A donor in a parabolic dot

The confinement has ω_x = 2, ω_y = 2 and ω_z = 4. In effective atomic units and without spin, H = ½p² + 2x² + 2y² + 8z² − 1/r. Enclose E, the lowest level with L_z = m = 1 and even parity under z → −z, in the 3D continuum.

Bounds, including intermediate ones, are rounded outwards (lower ones down, upper ones up). Gaps and percentages come from the printed numbers.

Expanded, H = H₀ − 1/r with H₀ = ½p² + 2ρ² + 8z², where ρ² = x² + y². Its transverse frequency is 2. Its spectrum in the sector starts at E₀ = 2·2 + 0.5·4 = 6.

Dropping the harmonic terms leaves the Coulomb level n = 2, so E ≥ −1/8. The tangent 2ρ² ≥ 1.936 − 0.46875/ρ² turns |m| = 1 into 0.25 and n into 1.25, so dropping the well in z, E ≥ 1.616. Giving 0.095p² to the attraction puts its level n = 2 at −0.125/0.19. Then H₀ − 0.095p² starts at 6·√0.81 ≥ 5.400. Together, E ≥ 4.742. From above, the trial function r e^(−λr) with nℓ = 2p has ⟨H⟩ = 0.5λ² − 0.5λ + 24/λ², and λ = 2.8 gives E ≤ 5.582.

To prove E ≥ ε, show that H − ε has no negative eigenvalue. For a share t of the kinetic energy, write H − ε = [t(p² + λ²)/2 − 1/r] + W. The bracket is diagonal in the Sturmians, which are Coulomb functions with the common exponent λ and ⟨1/r⟩ = 1. Its entries are tλn − 1, with n = radial nodes + ℓ + 1, so only the first few are negative. If W ≥ 0, then W ≥ WP(PWP)⁻¹PW for any projector P (Aronszajn), and with P on a few Sturmians that leaves a finite matrix. For one function φ, with w = ⟨s, Wφ⟩ on each Sturmian s, the determinant changes sign, so that one negative eigenvalue is lifted, if ⟨φ, Wφ⟩ + Σw²/(tλn − 1) < 0. Sturmians left out of a table have w = 0.

Take t = 0.1286, λ = 3.5 and ε = 4.811. Then H₀ − 0.0643p² starts at 6·√0.8714 ≥ 5.6009. That is at least ε + tλ²/2 = 5.598675, so W ≥ 0. For the single Sturmian φ with nℓ = 2p,
  Wφ = [6.0998/r − 10.936 + 2ρ² + 8z²]φ.
The table has each operator's element between s and φ at λ = 1. By scaling, w is their sum with the weights −10.936/3.5 ≈ −3.1246, 2/3.5³ ≈ 0.046647 and 8/3.5³ ≈ 0.18659, plus 6.0998 for s = φ.
s (nℓ) | overlap | ρ² | z² | w | tλn − 1 | w²/(tλn − 1)
2p | 2 | 12 | 3 | 0.9701 | −0.0998 | −9.430
3p | −1 | −18 | −9/2 | 1.445 | 0.3503 | 5.961
4p | 0 | 18√10/5 | 9√10/10 | 1.062 | 0.8004 | 1.409
4f | 0 | −8√15/5 | 8√15/5 | 0.8672 | 0.8004 | 0.9396
5p | 0 | −6√5/5 | −3√5/10 | −0.2503 | 1.2505 | 0.05010
5f | 0 | 2√30/5 | −2√30/5 | −0.3066 | 1.2505 | 0.07517
The last column and ⟨φ, Wφ⟩ = 0.9701 add up to −0.025 < 0. That lifts the bracket's only negative entry, so E ≥ 4.811.

Now P takes all Sturmians with n ≤ N. The upper bound is Rayleigh–Ritz's in the same shells, with its own λ, and both are checked in interval arithmetic.
N | functions | λ | t | lower | upper | gap/binding | seconds, given λ
2 | 1 | 3.5 | 0.1286 | 4.812 | 5.59 | 0.67 | 0.01
3 | 2 | 4.5 | 0.0896 | 4.817 | 5.20 | 0.33 | 0.01
4 | 4 | 3.5 | 0.1271 | 4.827 | 4.94 | 0.097 | 0.02
6 | 9 | 4 | 0.1055 | 4.8296 | 4.8400 | 0.0089 | 0.02
8 | 16 | 5 | 0.07517 | 4.83045 | 4.83131 | 7.4e-4 | 0.02
11 | 30 | 6 | 0.05557 | 4.830583 | 4.830625 | 3.6e-5 | 0.02
15 | 56 | 8 | 0.03338 | 4.8306135 | 4.8306146 | 9.4e-7 | 0.03
The binding energy obeys 1.1693854 ≤ E₀ − E ≤ 1.1693865, and relative gaps use its lower end. The earlier lower bounds fall short of the best upper one by 424% (free atom), 275% (tangent), 7.6% (shared kinetic energy) and 1.7% (one-function projection). For a host like GaN (mass 0.22, permittivity 9.5) the energy unit is 66.3 meV, so this level lies about 77.5 meV below E₀.

Keeping only the lowest angular momenta, at N = 11 and the same λ, with t searched afresh:
max ℓ | its weight in ψ at N = 15 (uncertified) | lower | upper
1 | 0.9643 | 4.820 | 5.10
3 | 0.0344 | 4.8304 | 4.847
5 | 0.0012 | 4.830562 | 4.83142
7 | 4.1e-5 | 4.830578 | 4.830656

The best Ritz function's moments (uncertified), with the first trial's in brackets, are ⟨1/r⟩ ≈ 1.21 (1.40), ⟨ρ²⟩ ≈ 0.881 (0.765) and ⟨z²⟩ ≈ 0.119 (0.191).

Varying a factor on the confining frequencies:
factor | E₀ | binding at least | at most
0.3 | 1.8 | 0.6608 | 0.6609
0.7 | 4.2 | 0.9854 | 0.9856
1 | 6 | 1.1693 | 1.1694
1.4 | 8.4 | 1.3757 | 1.3759

The sector's lowest level of H + gρ² is concave in g, and its slope is the mean ⟨ρ²⟩. So the chords between lower bounds at ±g and E ≤ 4.8306146 enclose that mean.
g | lower at g | lower at −g | mean ≥ | ≤
0.6 | 5.3275050 | 4.2592553 | 0.82 | 0.96
0.06 | 4.8831306 | 4.7773711 | 0.875 | 0.888
0.006 | 4.8358973 | 4.8253224 | 0.8804 | 0.8821